Weighted clusters for the spin-1/2 Heisenberg model in a field on the pendant-spin martini lattice, J = (1, 1, 1, 1), h = 0.8

Spins 1/2 sit on the infinite martini lattice with one extra site hanging from every site. Its 2D cell has eight sites (A1 to A3, B, C1 to C3, D), and B(0,−1) is B shifted by (0,−1) cells. Each cell's ten bonds form four symmetry classes:
class 1, J₁ = 1: A1–A2, A1–A3, A2–A3 (making triangles)
class 2, J₂ = 1: A1–B(0,−1), A2–B(−1,0), A3–B (making three-arm stars)
class 3, J₃ = 1: A1–C1, A2–C2, A3–C3 (to the pendant sites, making dimers)
class 4, J₄ = 1: B–D (to the pendant sites, making dimers)
H = Σ J Sᵢ·Sⱼ − h Σ Sᶻᵢ counts each bond once, with h = 0.8 and ħ = 1. Bound the ground-state energy per site, e.

Bounds are rounded outwards (lower ones down, upper ones up), and the levels in the term-by-term sum down. Unless stated otherwise, gaps and percentages come from the printed numbers.

Let c₁, c₂, c₃, c₄ be the means of ⟨S·S⟩ over each class and m(A), m(B), m(C), m(D) those of ⟨Sᶻ⟩ over each letter's sites. Then e = 0.375 c₁ + 0.375 c₂ + 0.375 c₃ + 0.125 c₄ − 0.3 m(A) − 0.1 m(B) − 0.3 m(C) − 0.1 m(D). Let each bond take the field 0.2 |J| from an A site, 0.2 |J| from a B site, 0.8 |J| from a C site and 0.8 |J| from a D site. One bond splits by its total Sᶻ, with levels −0.75, 0.25, 0.05, 0.45 in classes 1 and 2; −0.25 ± √0.34, −0.25, 0.75 in classes 3 and 4. Term by term, e ≥ −(3/4) × 0.75 − (1/2) × 0.8331 > −0.9791.

Any state bounds e from above. These repeat a unit along the given cell vectors, perhaps with commuting or disjoint gates on top, so that interval arithmetic can evaluate them on the infinite lattice.
optimized unit | repeated by | e ≤
24 unentangled spins | (1,1) (1,−2) | −0.3828
24 spins with 30 commuting gates exp(−iθSᶻSᶻ), one a bond, in local axes | (1,1) (1,−2) | −0.4687
one 14-site and one 10-site cluster | (1,1) (1,−2) | −0.4664
one 14-site and one 10-site cluster joined by three 4-site gates | (1,1) (1,−2) | −0.4839

For Anderson's cluster bound, spread one cell's total couplings, 3 for c₁, 3 for c₂, 3 for c₃, 1 for c₄, −2.4 for m(A), −0.8 for m(B), −2.4 for m(C) and −0.8 for m(D), over the matching terms in a cluster, to make an operator W. Averaged over its symmetry copies, ⟨W⟩ = 8e in the ground state, so e ≥ λ/8 for its lowest eigenvalue λ. The weights can be tuned, and other terms added with weights that cancel over equivalent places, since neither changes that average. These are five of 35 clusters tried with tuned weights, each the best trade-off of bound and simplicity in its size range, except IV, picked as a weaker contrast:
I, A1 with its four neighbours and three further sites: A1, B(0,−1), C1, D(0,−1), A2, A3, A3(0,−1), A2(1,−1)
II, A1 with its four neighbours and five further sites: A1, B(0,−1), C1, D(0,−1), A2, A3, C2, C3, A3(0,−1), A2(1,−1)
III, A1 with its four neighbours and seven further sites: A1, B(0,−1), C1, D(0,−1), A2, A3, C2, C3, A3(0,−1), A2(1,−1), B, B(−1,0)
IV, a class-1 triangle with its six neighbours and three further sites: A1, A2, A3, C1, C2, C3, B, B(−1,0), B(0,−1), D, D(−1,0), D(0,−1)
V, B with its four neighbours and nine further sites: B, D, A3, A1(0,1), A2(1,0), C3, C1(0,1), C2(1,0), A1, A2, A1(1,0), A2(0,1), A3(1,0), A3(0,1)

The table has certified lower bounds on e, with the number of free weights in brackets. The gap is from a row's best bound to the best trial state's energy, relative to that energy's magnitude, 0.4839.
cluster | sites | bonds by class | equal weights | tuned weights | added pair terms | added three-site terms | gap | seconds
I | 8 | 3+3+1+1 | −0.6337 | −0.5220 (4) | −0.5173 (12) | −0.5163 (26) | 6.7% | 0.7
II | 10 | 3+3+3+1 | −0.5623 | −0.5135 (6) | −0.5076 (22) | −0.5056 (61) | 4.5% | 3
III | 12 | 3+5+3+1 | −0.5984 | −0.5103 (8) | −0.5034 (38) | −0.5011 (162) | 3.6% | 33
IV | 12 | 3+3+3+3 | −0.5536 | none free | none free | none free | 14% | 0.5
V | 14 | 9+3+3+1 | −0.6057 | −0.5076 (2) | −0.5060 (4) | not run | 4.6% | 21
On III, tuned weights close 77% of the gap from −0.5984, added pair terms 6.0% and added three-site terms 2.0%. The 10 sites of II beat the 12 of IV by 0.048.

Number the sites of III from 1 to 12. Each row's terms share its weight evenly.
for | terms | equal weight | mean in a ground state of that W | tuned weight
c₁ | 1–5, 1–6 | 2 | −0.327 | 2.14
c₁ | 5–6 | 1 | 0.031 | 0.86
c₂ | 1–2 | 0.6 | −0.268 | 1.4
c₂ | 2–9, 2–10 | 1.2 | −0.344 | 1.28
c₂ | 5–12, 6–11 | 1.2 | −0.393 | 0.32
c₃ | 1–3 | 1 | 0.103 | 1.7
c₃ | 5–7, 6–8 | 2 | −0.450 | 1.3
c₄ | 2–4 | 1 | −0.455 | 1
m(A) | 1 | −0.48 | 0.320 | −1.36
m(A) | 5, 6 | −0.96 | −0.193 | −0.94
m(A) | 9, 10 | −0.96 | 0.467 | −0.1
m(B) | 2 | −4/15 | −0.328 | −0.86
m(B) | 11, 12 | −8/15 | 0.403 | 0.06
m(C) | 3 | −0.8 | 0.485 | −1.41
m(C) | 7, 8 | −1.6 | 0.372 | −0.99
m(D) | 4 | −0.8 | 0.422 | −0.8
Equal weights let c₃ be −0.450 on 5–7 but 0.103 on the equivalent 1–3. Tuning gives these two terms the weights 0.65 and 1.7, and both means become −0.352 in a mixture of the tuned W's lowest states. For total Sᶻ = −1, 0, 1, 2, 3, W's lowest levels are −3.9891, −4.0774, −4.0826, −4.0822, −4.0169, and no other sector goes below the least of them. With these rounded weights, interval Cholesky factorization proves W ≥ −4.0826, so e ≥ −0.5104. The table's −0.5103 comes from a separate certificate, with the weights tuned to seven decimals.

That optimum still tells apart operators that the lattice makes equivalent. Added terms equalize the sets (a), (b) and (c) in turn, each the best of up to four tried, using four of the 30 further free weights.
set | added terms | mean just before its turn | weight
(a) | SˣSˣ + SʸSʸ on 1–9, 1–10 | 0.172 | −0.41
(a) | SˣSˣ + SʸSʸ on 9–10 | 0.238 | 0.41
(b) | SˣSˣ + SʸSʸ on 2–7, 2–8 | −0.063 | 0
(b) | SˣSˣ + SʸSʸ on 3–11, 3–12 | −0.098 | −0.11
(b) | SˣSˣ + SʸSʸ on 7–11, 8–12 | −0.017 | 0.11
(c) | SˣSˣ + SʸSʸ on 2–3 | 0.145 | −0.26
(c) | SˣSˣ + SʸSʸ on 7–12, 8–11 | 0.201 | 0.26
The 16 earlier weights are now 2.18, 0.82, 1.31, 1.22, 0.47, 1.69, 1.31, 1, −1.28, −1.02, −0.1, −0.79, −0.01, −1.47, −0.93, −0.8. With this rounding, W ≥ −4.0559, so e ≥ −0.5070, a gain of 0.0034. With unrounded weights, the three steps bring 41%, 30% and 29% of the gain. The table's −0.5034 comes from a separate certificate, with all 38 free weights tuned to seven decimals.

The best lower bound is the table's entry for III with added three-site terms, whose certificate isn't printed. So −0.5011 ≤ e ≤ −0.4839, which is 0.1011 to 0.1183 below the unentangled state's −0.3828. Diagonalizing 16 sites with periods (1,0) (1,−2) gives an uncertified −0.4851.
uncertified mean | optimum of cluster III | best trial state | difference × coefficient in e
c₁ | −0.1870 | −0.1702 | 0.0063
c₂ | −0.3515 | −0.3221 | 0.0110
c₃ | −0.3412 | −0.3419 | −0.0003
c₄ | −0.1905 | −0.2272 | −0.0046
m(A) | 0.0206 | 0.0279 | −0.0022
m(B) | 0.0383 | 0.0366 | 0.0002
m(C) | 0.3178 | 0.3075 | 0.0031
m(D) | 0.4201 | 0.3841 | 0.0036
The last column adds up to 0.0171, which differs from cluster III's gap of 0.0172 owing to rounding.

Retuning cluster III, without added terms, at other values of h gives these bounds, beside some of its uncertified means:
h | e ≥ | m(A) | m(B) | m(C) | m(D)
0.2 | −0.4544 | 0.0001 | 0.004 | 0.03 | 0.07
0.4 | −0.4616 | −0.003 | 0.02 | 0.09 | 0.18
0.6 | −0.4797 | 0.001 | 0.04 | 0.20 | 0.32
1 | −0.5508 | 0.06 | 0.05 | 0.37 | 0.44
1.2 | −0.5985 | 0.11 | 0.03 | 0.43 | 0.46
1.6 | −0.7140 | 0.17 | 0.04 | 0.47 | 0.47
Used as a trial state at another h, the original ground state has energy e + (−0.375 m(A) − 0.125 m(B) − 0.375 m(C) − 0.125 m(D))(h − 0.8), which can't be below that row's bound. Since e ≤ −0.4839, h = 1.2 gives 0.375 m(A) + 0.125 m(B) + 0.375 m(C) + 0.125 m(D) ≤ (−0.5985 + 0.4839)/(−0.4) ≤ 0.287 and h = 0.4 gives 0.375 m(A) + 0.125 m(B) + 0.375 m(C) + 0.125 m(D) ≥ (−0.4616 + 0.4839)/0.4 ≥ 0.055.